Six neutrons in the 0j15/2 shell with an attraction in J = 4 pairs alone: bounds on the ground state

Six neutrons occupy one j = 15/2 orbit, a finite basis of 16 states. In MeV,
H = −n₄,
where n_J counts the pairs of angular momentum J = 0, 2, …, 14. The lowest level thus has as many J = 4 pairs as its quantum numbers permit. Bound E, the lowest of the 338 levels with any total spin I.

Bounds are rounded outwards (lower ones down, upper ones up), and the certificate's collected terms down. Gaps and percentages come from the printed numbers.

⟨H⟩ depends only on the mean n_J ≥ 0, so minimizing it under any conditions that every state obeys bounds E from below. There are 6·5/2 = 15 pairs, so E ≥ 15·(−1) = −15. That minimum has n₄ = 15.

The square of the rank-k multipole operator (k = 1, …, 15) can't be negative. Recoupled into pairs, it is G_k = 6 + 2 Σ R_k(J) n_J ≥ 0, with R_k(J) = −16{15/2 15/2 J; 15/2 15/2 k} (a 6j symbol). With v particles unpaired (the seniority), the quasi-spin Casimir gives n₀ = (6 − v)(12 − v)/32. The levels divide into 1 with v = 0, 7 with v = 2, 78 with v = 4 and 252 with v = 6, so n₀ ≤ 9/4.

Of these 16 inequalities the minimum violates six. Each step imposes the violated one that raises the bound most. Only the closest runners-up are named, and bounds come from the unrounded minima.
1. G₁ = 6 − (510 n₀ + 486 n₂ + 430 n₄ + 342 n₆ + 222 n₈ + 70 n₁₀ − 114 n₁₂ − 330 n₁₄)/255 is −19.3 there. Imposing G₁ ≥ 0 gives E ≥ −8.53, at n₄ = 162/19 and n₁₄ = 123/19. In its place, G₁₅ (which was −2.5) would give −10.65, G₁₁ (which was −5.3) would give −11.99 and G₁₄ (which was −8.1) would give −12.25.
2. G₆ = 6 + (125970 n₀ + 21242 n₂ − 55590 n₄ + 4802 n₆ + 39882 n₈ − 36270 n₁₀ + 16354 n₁₂ − 38870 n₁₄)/62985 is −5.52 there. Imposing G₆ ≥ 0 gives E ≥ −6.88, at n₄ ≈ 6.88, n₁₂ ≈ 5.80 and n₁₄ ≈ 2.32. In its place, G₃ (which was −1.4) would give −7.79, G₁₄ (which was −2.0) would give −7.80 and G₄ (which was −1.9) would give −8.01.
3. G₃ = 6 − (881790 n₀ + 642694 n₂ + 194470 n₄ − 236642 n₆ − 400722 n₈ − 164970 n₁₀ + 294294 n₁₂ + 248430 n₁₄)/440895 is −2.21 there. Imposing G₃ ≥ 0 gives E ≥ −6.47, at n₄ ≈ 6.47, n₈ ≈ 1.39, n₁₂ ≈ 3.69 and n₁₄ ≈ 3.45. In its place, G₁₄ (which was −0.46) would give −6.83.
4. G₁₄ ≈ 6 + 2 n₀ + 0.2745 n₂ − 0.9391 n₄ − 0.6171 n₆ − 0.1505 n₈ − 0.0155 n₁₀ − 0.0006 n₁₂ − 6×10⁻⁶ n₁₄ is −0.29 there. Imposing G₁₄ ≥ 0 gives E ≥ −6.42, at n₀ ≈ 0.1233, n₄ ≈ 6.413, n₈ ≈ 1.477, n₁₂ ≈ 3.181 and n₁₄ ≈ 3.805. In its place, G₈ (which was −0.18) would give −6.45.
Now all 16 hold. For a certificate, subtract the conditions with rounded multipliers, collect terms, and give all 15 pairs the lowest coefficient:
H ≥ H − 0.257 G₁ − 0.269 G₆ − 0.17 G₃ − 0.194 G₁₄
≥ −5.3400 − 0.0720 n₀ + 0.5936 n₂ − 0.0721 n₄ + 0.3526 n₆ − 0.0720 n₈ + 0.1648 n₁₀ − 0.0712 n₁₂ − 0.0708 n₁₄
≥ −5.3400 − 15·0.0721 ≥ −6.43. The unrounded certificate, which isn't printed, proves the stronger −6.42.
Leaving out one group at a time, the linear program falls to −11.54 without the odd-rank G_k and to −7.76 without the even-rank G_k, and can spare seniority.

Trial states in this sector bound E from above. The one of seniority 0, with n_J ≈ 2.25, 0.54, 0.96, 1.39, 1.82, 2.25, 2.68, 3.11, gives E ≤ −0.96. The best vector in 338 determinants (10 ms), with n_J ≈ 0.43, 0.36, 3.71, 0.94, 3.06, 0.68, 1.88, 3.93, gives E ≤ −3.71. The best vector's excess of 2.72 MeV over −6.43 comes from the certificate's terms (multiplier times value in the unrounded state), led by 0.269·3.39 for G₆ (34%), 0.17·3.05 for G₃ (19%), 0.194·2.42 for G₁₄ (17%), 0.4247·0.942 for n₆ (15%) and 0.6657·0.361 for n₂ (9%).

For O of the form a†a†a† (T1) or a†a†a (T2), the three-body terms of O†O + OO† ≥ 0 cancel, which leaves 40 matrix conditions on the n_J, of size ≤ 8. Step 4 violates 22, above all T2 at rank 9/2. That one implies 57 n₀ − 36 n₂ − 22 n₄ + 114 n₆ + 17 n₈ + 94 n₁₀ − 45 n₁₂ − 8 n₁₄ ≥ 0, where step 4 has −283, and this cut alone gives −5.70. With all 40, a minimum (uncertified) has n_J ≈ 0.14, 0.69, 4.19, 0.77, 1.74, 1.48, 2.49, 3.49.
conditions | E ≥ | gap | time
sum rules | −15.00 | 438% | <1 ms
linear program | −6.42 | 105% | 1 ms
+ T1 | −6.02 | 90% | 30 ms
+ T2 | −4.20 | 19% | 40 ms
Gaps to the upper bound are shares of the 2.58 MeV of binding below −1.13, the mean energy of all states. So −4.20 ≤ E ≤ −3.71 MeV, with the lower bound from the T2 row, whose own certificate isn't printed.

At fixed I, Σ J(J + 1) n_J is fixed too, and each spin gets its own two lower bounds and upper bound. Here are eight of them.
I | levels | linear program | + T1, T2 | E ≤
0 | 6 | −6.42 | −4.20 | −3.71
1 | 2 | −6.23 | −4.03 | −2.45
2 | 11 | −6.39 | −4.18 | −3.35
3 | 9 | −6.37 | −4.16 | −2.78
4 | 17 | −6.34 | −4.13 | −3.24
5 | 13 | −6.30 | −4.09 | −2.97
6 | 22 | −6.25 | −4.05 | −3.10
7 | 17 | −6.19 | −4.00 | −2.96
The ground state lies at or below −3.71. Run on all 30 possible spins, listed or not, the linear program leaves I ≤ 22 for it, the least bound among the rest being −3.58 at I = 23. Adding T1 and T2 leaves I ≤ 11, the least bound among the rest being −3.64 at I = 12.